Temple and Schur bounds for Fe₄ as a three-armed star

All 4 sites are Fe³⁺ (s = 5/2). H = Σ J Sᵢ·Sⱼ over 3 bonds (model values, cm⁻¹):
J = 35 on 1–4
J = 34 on 1–2
J = 20 on 1–3
Bound E(S), the lowest energy of total spin S, and find the ground state's spin.

Bounds are rounded outwards (lower ones down, upper ones up), and the squared elements w and the terms of Schur's sum are rounded up. Errors and differences come from the printed numbers.

With S(…) summing spins, H is H₀ = 34 S₁·S(2,3,4) plus V = −14 S₁·S₃ + S₁·S₄. If S(2,4) and S(2,3,4) have spins a and b, H₀ has Kambe's levels ε = −17 b(b+1) + 17 S(S+1) − 148.75. Piece by piece,
  −14 S₁·S₃ ≥ −14×(5/2)×(5/2) = −87.5
  S₁·S₄ ≥ −(5/2)×(5/2 + 1) = −8.75
So V ≥ −87.5 − 8.75 = −96.25.

By Weyl, a sector's nth level is at least its nth ε − 96.25; ρ is this bound for n = 2. Its first Kambe state has ⟨H⟩ = η ≥ E, where each bond of V adds J × projection factors × the dot product of the groups it joins. V's squared elements w to other states follow from 6j symbols, and only nonzero ones are listed. Temple gives E ≥ η − Σw/(ρ − η) if η < ρ. The Schur complement gives E ≥ L if L < ρ and Σ w/(ε − 96.25 − L) ≤ η − L.

S = 5, 21 multiplets: (a, b) = (5, 15/2) at ε = −722.5, (4, 13/2) at −467.5, (5, 13/2) at −467.5, (3, 11/2) at −246.5, …
  η = −722.5 − 14×(1/3)×(−85/4) + 1×(1/3)×(−85/4) = −7565/12, between −630.417 and −630.416, and ρ = −563.75.
  To (4, 13/2) at −467.5: w < 2.381
  To (5, 13/2) at −467.5: w = (−2×14 − 1)²×50/63 < 667.5
  Temple: E ≥ −630.417 − 669.881/66.666 ≥ −640.47.
  Schur: L = −639.29 works, as 2.381/75.54 + 667.5/75.54 ≤ 0.032 + 8.837 = 8.869 ≤ 8.873.

S = 4, 24 multiplets: (a, b) = (4, 13/2) at ε = −637.5, (5, 13/2) at −637.5, (3, 11/2) at −416.5, (4, 11/2) at −416.5, …
  η = −637.5 − 14×(5/13)×(−75/4) + 1×(4/13)×(−75/4) = −7050/13, between −542.308 and −542.307. The lowest ε is degenerate, so Weyl's E ≥ −733.75 stands.

S = 3, 24 multiplets: (a, b) = (3, 11/2) at ε = −552.5, (4, 11/2) at −552.5, (5, 11/2) at −552.5, (2, 9/2) at −365.5, …
  η = −552.5 − 14×(5/11)×(−65/4) + 1×(3/11)×(−65/4) = −19955/44, between −453.523 and −453.522. The lowest ε is degenerate, so Weyl's E ≥ −648.75 stands.

S = 6, 15 multiplets: (a, b) = (5, 15/2) at ε = −518.5, (4, 13/2) at −263.5, (5, 13/2) at −263.5, (3, 11/2) at −42.5, …
  η = −518.5 − 14×(1/3)×(−61/4) + 1×(1/3)×(−61/4) = −5429/12, between −452.4167 and −452.4166, and ρ = −359.75.
  To (4, 13/2) at −263.5: w < 4.4524
  To (5, 13/2) at −263.5: w = (−2×14 − 1)²×187/126 < 1248.2
  Temple: E ≥ −452.4167 − 1252.6524/92.6666 ≥ −465.94.
  Schur: L = −464.39 works, as 4.4524/104.64 + 1248.2/104.64 ≤ 0.0426 + 11.9286 = 11.9712 ≤ 11.9733.

Diagonalization certifies −633.6041 ≤ E(5) ≤ −633.6040. Errors from that upper end, relative to η − E ≈ −630.416 + 633.604 = 3.188, with Schur and Ritz keeping the lowest Kambe states exactly:
  Weyl: ≥ −818.75 (5808%)
  Temple: ≥ −640.47 (215%)
  1 state: ≥ −639.29 (178%), ≤ −630.416 (100%)
  3 states: ≥ −633.635 (0.97%), ≤ −633.524 (2.5%)
  6 states: ≥ −633.6043 (<0.01%), ≤ −633.6027 (0.041%)
Second-order perturbation theory, −630.416 − 2.381/255 − 667.5/255 ≈ −633.04, is too high by 18% of η − E.

For other spins Weyl gives E(2) ≥ −563.75 from (2, 9/2), E(1) ≥ −478.75 from (1, 7/2), E(0) ≥ −393.75 from (0, 5/2), and no less for the rest. That leaves S = 3, 4 and 5 open. With every sector diagonalized, E(5) ≤ −633.604 and any other spin has E ≥ −576.369, so 5 is lowest, by at least 57.235 cm⁻¹.